Boundary terms in a cluster bound for the site-dependent Hubbard model on the diamond chain with flux π at n = 3/2

Spin-½ electrons move on an infinite one-dimensional lattice with sites A, B and C in each cell. Each cell's bonds, with the far end's cell offset in brackets, are A–B, A–C, B–A(1), with t = 1; C–A(1), with t = −1. Coordination numbers are 4 for A, and 2 for B and C.

  H = −Σ_bonds t T_ij + Σ_sites U d_i,

with T_ij = Σ_σ (c†_iσ c_jσ + h.c.), n_i = n_i↑ + n_i↓ and d_i = n_i↑ n_i↓. Here U = 6 on A; U = −2 on B and C. There are n = 3/2 electrons per site, or 9/2 per cell, and e is the ground-state energy per site.

Take the cluster A0 B0 C0 A1 B1, with sites numbered 1 to 5 in that order. Sites are named by position, so B1 is site B of cell 1. Which equalities between the means of equivalent operators raise its lower bound on e most, once the weights of H's own terms are optimized?

Bounds are rounded outwards (lower ones down, upper ones up). Gaps and percentages come from the printed numbers.

Averaging a ground state over the lattice's symmetries keeps its energy and gives equivalent terms equal means. The equivalent sites are B ~ C. Symmetries may change signs of c, so within a type a hopping on a bond of opposite t counts with a minus sign. So if a cluster operator h has the same total coefficient, for each type of term, as one cell of H − μ Σ n_i, then 3e − 4.5μ = ⟨h⟩, which is at least the lowest level λ of h over all sectors of particle number and Sᶻ. Each bound has its own best μ, and a cluster's means refer to a mixture of the lowest states of h with the right density. The cluster has the bonds 12 13 24 34 45. Equal weights give
  h = −0.8(T_12 + T_13 + T_24 + T_45) + 0.8 T_34 + 3(d_1 + d_4) − (4/3)(d_2 + d_3 + d_5) − μ[0.5(n_1 + n_4) + (2/3)(n_2 + n_3 + n_5)],
and e ≥ −1.9078 at μ ≈ 2.17. The largest sector has 100 states. Some of the means that should agree are (uncertified)
  d_1 0.052, d_4 0.031;
  d_2 0.861, d_3 0.861, d_5 0.886;
  T_12 0.312, T_13 0.312, T_24 0.834, −T_34 0.834, T_45 0.828;
  n_1 1.052, n_4 0.491;
  n_2 1.855, n_3 1.855, n_5 1.883.
The optimized weights, at μ = 1.68, round to
  h = −0.99 T_12 − 0.99 T_13 − 0.99 T_24 + 0.99 T_34 − 0.04 T_45 + 2.97 d_1 + 3.03 d_4 − 1.94 d_2 − 1.94 d_3 − 0.12 d_5 − 0.83 n_1 − 0.85 n_4 − 1.71 n_2 − 1.7 n_3 + 0.05 n_5.
With 0, 1, 2, … electrons the lowest levels are about 0.00, −2.74, −6.57, −9.21, −12.998, −13.020, −13.046, −13.045, −13.046, −10.58, −8.08. The proved minimum gives e ≥ [−13.0465 + 1.68 × 4.5]/3 ≥ −1.8289. A separate certificate, not shown, has less rounded coefficients, and its own minimum over all particle numbers gives −1.8288.

Upper bounds come from trial states. Uncorrelated sites, filled at random so as to minimize just the on-site terms, have energy −4/3. A Hartree–Fock state in a quadrupled cell (local spins up to 0.47, hardly any net spin, densities that differ by up to 0.66 on equivalent sites) gives e ≤ −1.7775. Matrix-product states of bond dimension 16, 40 and 100 give e ≤ −1.7885, −1.7893 and −1.7896. A gap is the distance from a lower bound to −1.7896, relative to the energy −4/3 + 1.7896 ≈ 0.4563 gained over the uncorrelated sites.

If operators F and G are equivalent in the lattice, a multiple of F − G may be added to h, and the best one forces ⟨F⟩ = ⟨G⟩. The sign changes can also make a mean vanish. Such operators are left out here, although forcing them to zero may gain more than any of these relations. We write S_i for the spin at i, P_ij = c†_i↑ c†_i↓ c_j↓ c_j↑ + h.c., X_ij = Σ_σ (c†_iσ c_jσ + h.c.) n_i,−σ and Y_ij = Σ_σ (c†_iσ c_jσ + h.c.)(n_i,−σ − n_j,−σ)². For the five types of operator whose means disagree most, among simple ones on up to three orbitals, imposing just the most violated relation gives
  X_13 − X_45, with mean 0.174: e ≥ −1.8171;
  Y_45 − Y_13, with mean 0.161: e ≥ −1.8207;
  n_5 S_3·S_4 − n_3 S_4·S_5, with mean 0.073: e ≥ −1.8254;
  n_5 S_2·S_4 − n_2 S_4·S_5, with mean 0.073: e ≥ −1.8254;
  X_54 − X_21, with mean 0.048: e ≥ −1.8272.
Each step below makes such trials and keeps the best, reoptimizing all coefficients. An arrow is a translation, and ~ another symmetry.
step | F | G | their sites | ⟨F⟩, ⟨G⟩ before | both after | lower bound | its rise as a share of the starting gap
1 | X_13 | X_45 | A0 C0 ~ A1 B1 | 0.242, 0.068 | 0.188 | −1.8171 | 30%
2 | X_12 | X_45 | A0 B0 → A1 B1 | 0.274, 0.188 | 0.231 | −1.8110 | 16%
3 | S_1·S_3 | S_4·S_5 | A0 C0 ~ A1 B1 | −0.036, −0.075 | −0.037 | −1.8091 | 4.8%
4 | n_3 S_1·S_2 | n_3 S_2·S_4 | C0 A0 B0 ~ C0 B0 A1 | −0.066, −0.087 | −0.075 | −1.8078 | 3.3%
5 | −Y_34 | Y_13 | C0 A1 ~ A0 C0 | 0.351, 0.326 | 0.335 | −1.8074 | 1.0%
6 | Y_45 | Y_12 | A1 B1 → A0 B0 | 0.350, 0.332 | 0.333 | −1.8073 | 0.3%
7 | n_4 T_13 | −n_1 T_34 | A1 A0 C0 ~ A0 C0 A1 | 0.310, 0.298 | 0.303 | −1.8073 | 0%
8 | P_45 | P_34 | A1 B1 ~ C0 A1 | 0.038, 0.033 | 0.035 | −1.8072 | 0.3%
9 | d_3 T_45 | −d_5 T_34 | C0 A1 B1 ~ B1 C0 A1 | 0.473, 0.468 | 0.469 | −1.8072 | 0%
10 | n_2 T_45 | n_5 T_24 | B0 A1 B1 ~ B1 B0 A1 | 1.004, 0.999 | 1.001 | −1.8072 | 0%

At step 2 the largest mismatch, 0.184 between n_2 T_14 and −n_3 T_14, would have gained 0.0007, against 0.0061 for the one kept.

Optimizing the weights of H's terms imposes 10 relations and gives −1.8288. Whole families, with S_ij = ½ c†_i σ c_j + h.c. (σ being the Pauli matrices) and R_kij = c†_k↑ c†_k↓ (c_i↓ c_j↑ + c_j↓ c_i↑) + h.c., add to that:
family | more relations | lower bound | share of that gap closed
+ X_ij | 10 | −1.8086 | 52%
+ Y_ij | 4 | −1.8154 | 34%
+ d_i d_j | 4 | −1.8157 | 33%
+ n_i d_j | 12 | −1.8170 | 30%
+ S_i·S_j | 4 | −1.8219 | 18%
+ n_k S_i·S_j | 10 | −1.8231 | 15%
+ d_k S_i·S_j | 10 | −1.8242 | 12%
+ S_k·S_ij | 10 | −1.8264 | 6.1%
+ d_k T_ij | 10 | −1.8264 | 6.1%
+ n_k T_ij | 10 | −1.8269 | 4.8%
+ R_kij | 10 | −1.8270 | 4.6%
+ P_ij | 4 | −1.8278 | 2.6%
+ n_i n_j | 4 | −1.8287 | 0.3%
+ the families on up to two orbitals together | 42 | −1.8071 | 55%
+ the families on up to three orbitals together | 104 | −1.8068 | 56%
The first eight families' largest mismatches at the optimized weights are X_13 0.242 against X_45 0.068; Y_45 0.489 against Y_12 0.328; d_4 d_5 0.031 against d_1 d_2 0.017; n_5 d_4 0.069 against n_2 d_1 0.052; S_1·S_2 −0.043 against S_4·S_5 −0.083; n_5 S_2·S_4 −0.085 against n_2 S_4·S_5 −0.158; d_5 S_2·S_4 −0.043 against d_2 S_4·S_5 −0.075; S_5·S_24 0.028 against S_2·S_45 0.017.
The family n_k n_i n_j, with two relations, gains next to nothing alone and has no row. The last row took 5 s from a warm start, and the ten chosen relations reach 98% of its gain over their starting point.

The gap 0.0172 of the best bound splits among the terms of H by the difference of their uncertified means (each T as on the first bond of its type):
term | coefficient per site | mean in the bound | in the best trial state | part of the gap
d_i on A | 2 | 0.0390 | 0.0383 | −0.0014
d_i on B and C | −4/3 | 0.8799 | 0.8837 | −0.0051
T_ij | −4/3 | 0.5337 | 0.5160 | 0.0236
These approximate parts add up to 0.0171.

Result: −1.8068 ≤ e ≤ −1.7896, a gap of 3.8%. The lower bound comes from adding the families on up to three orbitals together, by a separate certificate that is not shown. The best mean-field energy found, −1.7775, is too high by 0.0121 to 0.0293.